Weighted cluster bounds for the ionic Hubbard model on the square lattice at n = 1

Spin-½ electrons move on an infinite two-dimensional lattice with sites A and B in each cell. Each cell's bonds, with the far end's cell offset in brackets, are A–B, B–A(1,0), B–A(0,1), B–A(1,1). Each site has four bonds.

  H = −Σ_bonds t T_ij + Σ_sites [(U/2) q_i² + ε q_i],

with T_ij = Σ_σ (c†_iσ c_jσ + h.c.) and q_i = n_i − 1. Here t = 1 and U = 3; ε = 0.5 on A; ε = −0.5 on B. There is n = 1 electron per site, and e is the ground-state energy per site. How well do clusters of 2 to 8 sites, and stars, bound e from below?

Bounds are rounded outwards (lower ones down, upper ones up), and levels are rounded down unless marked “about”. Unless stated otherwise, gaps and percentages come from the printed numbers.

Single bonds. Sharing each site's terms equally among its bonds writes H as a sum of two-site operators h.
  4 per cell (1 = A, 2 = B): h = −T_12 + 0.375(q_1² + q_2²) + 0.125 q_1 − 0.125 q_2. Its covalent and two ionic singlets form [[0, −√2, −√2], [−√2, 1, 0], [−√2, 0, 0.5]]. With N = 0 to 4 electrons the lowest levels are 0.75, 0.375 − 0.125√65 ≥ −0.6328, −1.6705, 0.375 − 0.125√65 ≥ −0.6328 and 0.75.
A bond holds N = 2 on average, and that level lies on the levels' lower convex hull, so e ≥ 2 × [−1.6705] = −3.3410.

Stars. Give each site its own terms and half of each of its bonds. Its neighbours then enter through a single orbital 2, with hopping ½√(Σt²).
  A: Σt² = 4 × 1², so h = −T_12 + 1.5 q_1² + 0.5 q_1, with lowest levels 1, 0.5 − 0.5√5 ≥ −0.6181, −√2 ≥ −1.4143, 1 − √2 ≥ −0.4143 and 2 for N = 0 to 4.
  B: Σt² = 4 × 1², so h = −T_12 + 1.5 q_1² − 0.5 q_1, with lowest levels 2, 1 − √2 ≥ −0.4143, −√2 ≥ −1.4143, 0.5 − 0.5√5 ≥ −0.6181 and 1 for N = 0 to 4.
So e ≥ [−1.4143 − 1.4143]/2 = −1.4143.

Upper bounds come from trial states. Uncorrelated sites, filled at random so as to minimize just the on-site terms, have energy 0. A Hartree–Fock state (local spins up to 0.26, hardly any net spin) gives e ≤ −0.9731. Separate strips holding 7/8 of the bonds, in matrix-product states of bond dimension 50, give e ≤ −0.8783. A gap is the distance from a lower bound to −0.9731, relative to the energy 0.9731 gained over the uncorrelated sites.

Anderson's clusters. Averaging a ground state over the lattice's symmetries keeps its energy and gives equivalent terms equal means. So if a cluster operator h has the same total coefficient, for each type of term, as one cell of H − μ Σ q_i, then 2e = ⟨h⟩, which is at least the lowest level λ of h over all sectors of particle number and Sᶻ. Each bound has its own best μ, and a cluster's means refer to a mixture of the lowest states of h with the right density. The table gives the lower bound on e when each total is shared equally, and when the shares are optimized. Sites are named by position, so B10 is site B of cell (1,0).
row | sites | shape | bonds | largest sector | equal weights | optimized | gap | seconds
(a) | A00 B00 A01 | path | 2 | 9 | −2.2431 | −2.2431 | 131% | <0.1
(b) | B00 A01 B01 A11 | 4-ring | 4 | 36 | −1.5461 | −1.5461 | 59% | <0.1
(c) | A00 B00 A01 A10 | star | 3 | 36 | −1.7829 | −1.7829 | 83% | <0.1
(d) | A00 B00 A01 B01 A11 | 4-ring, one dangling site | 5 | 100 | −1.6607 | −1.4939 | 54% | 0.1
(e) | A00 B00 A01 A10 A11 | star | 4 | 100 | −1.5135 | −1.5135 | 56% | <0.1
(f) | B00 A01 B01 A10 B10 A11 | two 4-rings | 7 | 400 | −1.5792 | −1.4526 | 49% | 0.4
(g) | A00 B00 A01 B01 A10 A11 | 4-ring, two dangling sites | 6 | 400 | −1.5505 | −1.4394 | 48% | 0.3
(h) | A00 B00 A01 B01 A10 B10 A11 | two 4-rings, one dangling site | 8 | 1225 | −1.5566 | −1.4030 | 44% | 1
(i) | B00 A01 B01 A02 B02 A11 B11 A12 | three 4-rings | 10 | 4900 | −1.4422 | −1.3209 | 36% | 8
(j) | A00 B00 A01 B01 A10 B10 A11 B11 | two 4-rings, two dangling sites | 9 | 4900 | −1.6153 | −1.3806 | 42% | 9
With equal weights (d), (f), (g), (h) and (j) each lose to some smaller cluster. Optimized, (g) with 6 sites beats every equal-weight row. At equal size, optimized (g) beats (f) despite having fewer bonds.

Number the sites as listed, from 1. Row (d) has bonds 12 23 25 34 45. Its optimized weights, at μ = −0.39, round to
  h = −0.18 T_12 − 2.05(T_23 + T_25)/2 − 1.77(T_34 + T_45)/2 − 0.04 q_1² + 1.54(q_3² + q_5²)/2 + 0.99 q_2² + 0.51 q_4² + 0.89(q_3 + q_5)/2 − 0.09 q_2 − 0.02 q_4.
With 0, 1, 2, … electrons the lowest levels are about 2.22, −0.33, −2.51, −2.92, −2.988, −2.988, −2.986, −2.54, −1.71, 0.87, 3.78. The proved minimum gives e ≥ −2.9880/2 = −1.4940. A separate certificate, not shown, has less rounded coefficients, and its own minimum over all particle numbers gives −1.4939.

Row (f) has bonds 12 14 16 23 36 45 56. Its optimized weights, at μ = 0, round to
  h = −1.04(T_12 + T_14)/2 − 1.06 T_16 − 0.86(T_23 + T_45)/2 − 1.04(T_36 + T_56)/2 + 0.54(q_2² + q_4²)/2 + 0.96 q_6² + 0.96 q_1² + 0.54(q_3² + q_5²)/2 + 0.19(q_2 + q_4)/2 + 0.31 q_6 − 0.31 q_1 − 0.19(q_3 + q_5)/2.
The levels are about 3.00, 0.62, −1.25, −1.93, −2.50, −2.79, −2.905, −2.79, −2.50, −1.93, −1.25, 0.62, 3.00. The proved minimum gives e ≥ −2.9053/2 ≥ −1.4527. A separate certificate with less rounded coefficients gives −1.4526.

Row (g) has bonds 12 23 25 26 34 46. Its optimized weights, at μ = −0.36, round to
  h = −0.91(T_12 + T_25)/2 − 2(T_23 + T_26)/2 − 1.09(T_34 + T_46)/2 + 0.2(q_1² + q_5²)/2 + 1.3(q_3² + q_6²)/2 + 1.24 q_2² + 0.26 q_4² + 0.12(q_1 + q_5)/2 + 0.74(q_3 + q_6)/2 − 0.18 q_2 + 0.04 q_4.
The levels are about 2.28, −0.29, −2.17, −2.59, −2.876, −2.879, −2.879, −2.77, −2.38, −1.88, −1.15, 1.06, 3.72. The proved minimum gives e ≥ −2.8789/2 ≥ −1.4395. A separate certificate with less rounded coefficients gives −1.4394.

Row (h) has bonds 12 23 25 27 34 47 56 67. In its certificate, at μ = −0.11, h is the sum over rows of the coefficient times the average of the operators.
operators | equal share | mean at equal shares (uncertified) | optimized coefficient, rounded
T_ij, total −4:
  T_12 | 1/8 | 1.42 | −0.38
  T_23, T_25 | 1/4 | 0.86 | −1.33
  T_27 | 1/8 | 0.33 | −1.01
  T_34, T_56 | 1/4 | 1.24 | −0.59
  T_47, T_67 | 1/4 | 1.13 | −0.69
q_i² on A, total 1.5:
  q_1² | 1/4 | 0.32 | 0.07
  q_3², q_5² | 1/2 | 0.36 | 0.68
  q_7² | 1/4 | 0.37 | 0.75
q_i² on B, total 1.5:
  q_2² | 1/3 | 0.40 | 1.22
  q_4², q_6² | 2/3 | 0.38 | 0.28
q_i on A, total 0.61:
  q_1 | 1/4 | −0.12 | 0.05
  q_3, q_5 | 1/2 | −0.11 | 0.29
  q_7 | 1/4 | −0.11 | 0.27
q_i on B, total −0.39:
  q_2 | 1/3 | 0.10 | −0.38
  q_4, q_6 | 2/3 | 0.12 | −0.01
The levels are about 2.78, 0.21, −1.58, −2.02, −2.37, −2.62, −2.807, −2.806, −2.68, −2.42, −2.04, −1.54, −0.93, 0.90, 3.22. The proved minimum gives e ≥ −2.8074/2 = −1.4037. A separate certificate with less rounded coefficients gives −1.4030. Equal weights let ⟨T_12⟩ exceed ⟨T_27⟩ by 1.09, and the optimum brings both to about 0.95.

Reweighting (h) gains 0.1536, or 26% of its gap at equal weights. By the unrounded bounds of separate runs, reweighting only T_ij gives 72% of that gain, only q_i² gives 2% and only q_i gives under 1%. Reweighting all but T_ij gives 3%, all but q_i² gives 72% and all but q_i gives 90%.

The gap 0.4299 of (h) splits among the terms of H by the difference of their uncertified means:
term | coefficient per site | mean in the bound | in the best trial state | part of the gap
T_ij | −2 | 0.9470 | 0.7338 | 0.4264
q_i² on A | 0.75 | 0.3466 | 0.3663 | 0.0148
q_i² on B | 0.75 | 0.3846 | 0.3663 | −0.0137
q_i on A | 0.25 | −0.1147 | −0.1101 | 0.0012
q_i on B | −0.25 | 0.1147 | 0.1101 | 0.0012

Result: −1.3209 ≤ e ≤ −0.9731, a gap of 36%. The lower bound comes from row (i), by a separate certificate that is not shown.